Ising model on the bcc lattice, with J₁, J₂, J₃ and Y

The infinite bcc lattice consists of the integer points (x, y, z) with all three coordinates even or all odd, with metric R² = x² + y² + z². Each site has a spin σ = ±1, and H = Σ J σᵢσⱼ + Σ Y σᵢσⱼσₖσₗ, counting each pair once, with couplings labelled by symmetry class. Y acts on every image of the tetrahedron (0,0,0), (2,0,0), (1,−1,1), (1,1,1) (6 per site).

class | R² | example | pairs per site
1 | 3 | (0,0,0) to (1,1,1) | 4
2 | 4 | (0,0,0) to (2,0,0) | 3
3 | 8 | (0,0,0) to (2,2,0) | 6

Bound the ground-state energy per site, E₀, for (J₁, J₂, J₃, Y) = (5, 1, 1, 1), (−12, 3, 4, −1), (20, −21, 22, −9), (10, −4, 1, 4) and (10, 1, 2, 4).

With spatial averages C = ⟨σᵢσⱼ⟩ and U = ⟨σᵢσⱼσₖσₗ⟩, the energy per site is E = 4J₁C₁ + 3J₂C₂ + 6J₃C₃ + 6YU. An inequality that holds in every state of a small cluster can be averaged over all the cluster's symmetry images. That makes it a linear constraint on these moments in any configuration, periodic or not. Below, a, b, c, … are the values on a cluster's sites, in order, and brackets give the classes of their pairs. Each step adds a constraint that the last optimum violates, and minimizes E again. The steps were picked from a wider search, with the final certificate known.

For (5, 1, 1, 1), E = 20C₁ + 3C₂ + 6C₃ + 6U. Term by term, E ≥ −35 at the moments (C₁, C₂, C₃, U) = (−1, −1, −1, −1).
On the triangle a (0,0,0), b (2,2,0), c (1,1,1) [ac, bc in class 1; ab in 3], ⟨(a+b+c)²⟩ = 3 + 4C₁ + 2C₃ ≥ 1, as the sum is odd, so L₁ = 1 + 2C₁ + C₃ ≥ 0. It was −2 at the last optimum; now linear programming gives E ≥ −23 at (−1, −1, 1, −1).
On the triangle a (0,0,0), b (2,0,0), c (1,1,1) [ac, bc in 1; ab in 2], (a+b+c)² ≥ 1 gives L₂ = 1 + 2C₁ + C₂ ≥ 0. It was −2; now E ≥ −17 at (−1, 1, 1, −1).
On the tetrahedron a (0,0,0), b (2,0,0), c (1,−1,1), d (1,1,1) [ac, ad, bc, bd in 1; ab, cd in 2; abcd in U], ⟨(1−a)(1−b)(1−c)(1−d) + (1+a)(1+b)(1+c)(1+d)⟩ = 2 + 8C₁ + 4C₂ + 2U, so L₃ = 1 + 4C₁ + 2C₂ + U ≥ 0. It was −2; now E ≥ −13 at (−1/2, 1, 0, −1).
On a (1,1,−1), b (0,0,0), c (2,0,0), d (0,2,0), e (1,1,1), add these lines, whose means follow the arrows:
  ac + ad + ce + de → 4C₁
  −(bc + bd) → −2C₂
  2cd → 2C₃
  abce + abde → 2U
Over 2⁵ states the least sum is −2, so L₄ = 1 + 2C₁ − C₂ + C₃ + U ≥ 0. It was −2; now E ≥ −9 at (0, −1/3, −1, −1/3).
On the centred tetrahedron a (0,0,0), b (2,2,0), c (1,1,1), d (2,0,2), e (0,2,2) [ac, bc, cd, ce in 1; ab, ad, ae, bd, be, de in 3], ⟨(a+b+c+d+e)²⟩ = 5 + 8C₁ + 12C₃ ≥ 1, so L₅ = 1 + 2C₁ + 3C₃ ≥ 0. It was −2; now E ≥ −7 at (−1/2, 1/3, 0, 1/3).
The certificate is E + 7 = 3L₃ + 3L₄ + L₅, in which no term is negative. From above, a search of periodic cells suggests σ = −1 only where 3x − z ≡ 0, 2 mod 8 (4-site cell). Per cell 12 of 16, 4 of 12 and 12 of 24 pairs are antiparallel, which matches the optimum, so E₀ = −7.
Relative to the ordering energy (a uniformly random configuration’s energy minus this one’s), 7, the gap went 400%, 229%, 143%, 86%, 29%, 0, and dropping one constraint reopens it to 86% (L₃), 86% (L₄) or 29% (L₅). For general couplings the multipliers are 3J₁ − 2J₂ − 3J₃ − 10Y on L₁, J₂ + 2Y on L₃, 4Y − J₂ on L₄ and J₂ + 3J₃ + 2Y − J₁ on L₅. Varying Y alone, the proof holds for 1/2 ≤ Y ≤ 1. Below 1/2 the structure is beaten by σ = −1 only where x ≡ 0 mod 2 (2-site cell, B2 order), with moments (−1, 1, 1, 1).

For (−12, 3, 4, −1), E = −48C₁ + 9C₂ + 24C₃ − 6U. With L₁ to L₅, E ≥ −87 at (1, −1, −1, 1).
On the sites of L₁, (a+b−c)² ≥ 1 gives L₆ = 1 − 2C₁ + C₃ ≥ 0. It was −2; now E ≥ −39 at (1, −1, 1, 1).
On the sites of L₂, (a+b−c)² ≥ 1 gives L₇ = 1 − 2C₁ + C₂ ≥ 0. It was −2; now E ≥ −69/2 at (1/4, −1/2, −1/2, 1).
On (2,0,0), (0,2,0), (0,0,2) [all pairs in class 3], (a+b+c)² ≥ 1 gives L₈ = 1 + 3C₃ ≥ 0. It was −1/2; now E ≥ −33 at (1/3, −1/3, −1/3, 1).
On a (1,1,−1), b (0,0,0), c (2,0,0), d (0,2,0), e (1,1,1) [ab, ac, ad, be, ce, de in 1; ae, bc, bd in 2; cd in 3], ⟨(b+c+d−a−e)²⟩ = 5 − 12C₁ + 6C₂ + 2C₃ ≥ 1, so L₉ = 2 − 6C₁ + 3C₂ + C₃ ≥ 0. It was −4/3; now E ≥ −29 at (1/3, 1/9, −1/3, 1).
On the sites of L₅, ⟨(a+b−c+d+e)²⟩ = 5 − 8C₁ + 12C₃ ≥ 1, so L₁₀ = 1 − 2C₁ + 3C₃ ≥ 0. It was −2/3; now E ≥ −27 at (1/2, 1/3, 0, 1).
On the sites of L₄, add:
  −(ac + ad + ce + de) → −4C₁
  bc + bd → 2C₂
  2cd → 2C₃
  −(abce + abde) → −2U
Over 2⁵ states the least sum is −2, so L₁₁ = 1 − 2C₁ + C₂ + C₃ − U ≥ 0. It was −2/3; now E ≥ −23 at (1/2, 1/3, 0, 1/3).
The certificate is E + 23 = 14L₆ + L₉ + L₁₀ + 6L₁₁. Take σ = −1 only where x − z ≡ 0, 2 mod 8 (4-site cell). Per cell 4 of 16, 4 of 12 and 12 of 24 pairs are antiparallel, which matches the optimum, so E₀ = −23.
Relative to the ordering energy, 23, the gap went 278%, 70%, 50%, 43%, 26%, 17%, 0, and dropping one constraint reopens it to 30% (L₆), 4.3% (L₉), 2.9% (L₁₀) or 17% (L₁₁). As U = 1/3 − (1/3)L₆ + (1/3)L₉ + (1/3)L₁₀ − L₁₁, any configuration within ε of E₀ has 1/3 − (1/6)ε ≤ U ≤ 1/3 + (1/3)ε.

For (20, −21, 22, −9), E = 80C₁ − 63C₂ + 132C₃ − 54U. With L₁ to L₁₁, E ≥ −161 at (0, 1, −1/3, 1).
On (0,0,0), (2,0,0), (0,2,0) [ab, ac in 2; bc in 3], (b+c−a)² ≥ 1 gives L₁₂ = 1 − 2C₂ + C₃ ≥ 0. It was −4/3; now E ≥ −251/2 at (−1/2, 1/2, 0, 1).
On a (0,0,0), b (2,0,0), c (0,2,0), d (1,1,1), e (0,0,2) [ad, bd, cd, de in 1; ab, ac, ae in 2; bc, be, ce in 3], ⟨(b+c+d+e−a)²⟩ = 5 + 4C₁ − 6C₂ + 6C₃ ≥ 1, so L₁₃ = 2 + 2C₁ − 3C₂ + 3C₃ ≥ 0. It was −1/2; now E ≥ −119 at (0, 1/3, −1/3, 1).
On the sites of L₄, add:
  cd → C₃
  −(abce + abde) → −2U
Over 2⁵ states the least sum is −1, so L₁₄ = 1 + C₃ − 2U ≥ 0. It was −4/3; now E ≥ −88 at (−1/2, 1/3, 0, 1/2).
On a (0,0,0), b (2,0,0), c (0,2,0), d (−1,1,1), e (1,1,1), f (0,0,2), add:
  2be + cd + ce + df + ef − 2ae → 4C₁
  −(ac + af) − 2ab → −4C₂
  2(bc + bf + cf) → 6C₃
  −(acde + adef) → −2U
Over 2⁶ states the least sum is −4, so L₁₅ = 2 + 2C₁ − 2C₂ + 3C₃ − U ≥ 0. It was −1/6; now E ≥ −83 at (0, 1/3, −1/3, 1/3).
The certificate is E + 83 = 9L₅ + L₁₃ + 12L₁₄ + 30L₁₅. Take σ = −1 only at (0,0,0), (0,2,0), (1,3,1), (1,3,3), with periods (2,0,0), (0,4,0), (0,0,4) (8-site cell). Per cell 16 of 32, 8 of 24 and 32 of 48 pairs are antiparallel, which matches the optimum, so E₀ = −83.
Relative to the ordering energy, 83, the gap went 94%, 51%, 43%, 6.0%, 0, and dropping one constraint reopens it to 6.8% (L₅), 17% (L₁₄) or 6.0% (L₁₅). Dropping just L₁₃ costs nothing. The simpler choice of σ = −1 only where 3x − z ≡ 0, 2 mod 8 (4-site cell) has moments (−1/2, 1/3, 0, 1/3), so the certificate's nonzero term is L₁₄ = 1/3, and it lies 12·(1/3) = 4 above the lower bound.

For (10, −4, 1, 4), E = 40C₁ − 12C₂ + 6C₃ + 24U. With L₁ to L₁₅, E ≥ −34 at (−1/4, 1/2, 1, −1).
On the tetrahedron a (0,0,0), b (2,0,0), c (1,−1,1), d (1,1,1), add:
  −(ab + cd) → −2C₂
  abcd → U
Over 2⁴ states the least sum is −1, so L₁₆ = 1 − 2C₂ + U ≥ 0. It was −1; now E ≥ −24 at (0, 0, 0, −1).
On a (1,1,−1), b (0,0,0), c (2,0,0), d (0,2,0), e (2,2,0), f (1,−1,1), g (−1,1,1), k (1,1,1), l (3,1,1), m (1,3,1), o (0,0,2), p (2,0,2), r (0,2,2), s (2,2,2), t (1,1,3), add:
  5(bk + ck + dk + ek + ko + kp + kr + ks) + 3(ab + ac + ad + ae + bf + bg + cf + cl + dg + dm + el + em + fo + fp + go + gr + lp + ls + mr + ms + ot + pt + rt + st) → 112C₁
  −2(bc + bd + bo + ce + cp + de + dr + es + op + or + ps + rs) − 4(ak + fk + gk + kl + km + kt) → −48C₂
  2(af + ag + al + am + be + bp + br + cd + co + cs + do + ds + ep + er + fg + fl + ft + gm + gt + lm + lt + mt + os + pr) → 48C₃
  3(abck + abdk + acek + adek + bcfk + bdgk + bfko + bgko + cekl + cfkp + cklp + dekm + dgkr + dkmr + ekls + ekms + fkop + gkor + klps + kmrs + kopt + kort + kpst + krst) → 72U
Over 2¹⁵ states the least sum is −56, so L₁₇ = 7 + 14C₁ − 6C₂ + 6C₃ + 9U ≥ 0. It was −2; now E ≥ −23 at (−1/2, 1/2, 1/2, 0).
The certificate is E + 23 = (27/4)L₃ + 3L₄ + (39/4)L₁₆ + (1/2)L₁₇. Take σ = +1 only at (0,0,0), (2,0,0), (0,2,0), with periods (2,2,2), (2,−2,2), (−2,2,2) (8-site cell). Per cell 24 of 32, 6 of 24 and 12 of 48 pairs are antiparallel, which matches the optimum, so E₀ = −23.
Relative to the ordering energy, 23, the gap went 48%, 4.3%, 0, and dropping one constraint reopens it to 33% (L₃), 2.2% (L₄), 21% (L₁₆) or 4.3% (L₁₇). As C₂ = 1/2 − (1/8)L₃ − (3/2)L₄ − (5/8)L₁₆ + (1/4)L₁₇, any configuration within ε of E₀ has 1/2 − (1/2)ε ≤ C₂ ≤ 1/2 + (1/2)ε.

For (10, 1, 2, 4), E = 40C₁ + 3C₂ + 12C₃ + 24U. With L₁ to L₁₇, E ≥ −112/5 at (2/15, −4/15, −11/45, −1).
On the octahedron a (1,1,−1), b (0,0,0), c (2,0,0), d (0,2,0), e (2,2,0), f (1,1,1), add:
  ab + ac + ad + ae + bf + cf + df + ef → 8C₁
  2(be + cd) → 4C₃
  2(abcf + abdf + acef + adef) → 8U
Over 2⁶ states the least sum is −4, so L₁₈ = 1 + 2C₁ + C₃ + 2U ≥ 0. It was −44/45; now E ≥ −113/7 at (−2/7, 1/7, −1/7, −1/7).
On a cluster of 15 sites, optimized weights (not listed), checked on all 2¹⁵ states, give L₁₉ = 6 + 16C₁ − C₂ + 6C₃ + 9U ≥ 0. It was −6/7; now E ≥ −171/11 at (−3/11, 3/11, 5/11, −5/11).
The certificate is E + 171/11 = (31/11)L₃ + (8/11)L₁₆ + (54/11)L₁₈ + (13/11)L₁₉. Take σ = +1 only at (1,1,−1), (0,0,0), (1,−1,1), (−1,1,1), (1,1,1), (3,1,1), (1,3,1), (3,3,1), (2,2,2), (1,1,3), (3,1,3), (−1,3,3), (1,3,3), (3,3,3), with periods (4,4,0), (4,0,4), (0,4,4) (32-site cell). Per cell 80 of 128, 36 of 96 and 48 of 192 pairs are antiparallel, and the moments are (−1/4, 1/4, 1/2, −1/2), so −171/11 ≤ E₀ ≤ −61/4. The gap, (13/11)·(1/4) = 13/44, comes from L₁₉ = 1/4. The search did not close it.
Relative to the ordering energy, 61/4, the gap went 47%, 5.9%, 1.9%, and dropping one constraint widens it to 28% (L₃), 2.5% (L₁₆), 20% (L₁₈) or 5.9% (L₁₉). The simpler choice of σ = −1 only at (0,0,0), (1,−1,1), (−1,1,1), (1,1,1), (1,3,1), (1,1,3), with periods (2,0,−2), (2,2,2), (2,−4,2) (12-site cell) has moments (−1/3, 1/3, 4/9, −1/3), so the certificate's nonzero term is L₁₈ = 1/9, and it lies (54/11)·(1/9) = 6/11 above the lower bound.

The searches whose results were kept took 4 s.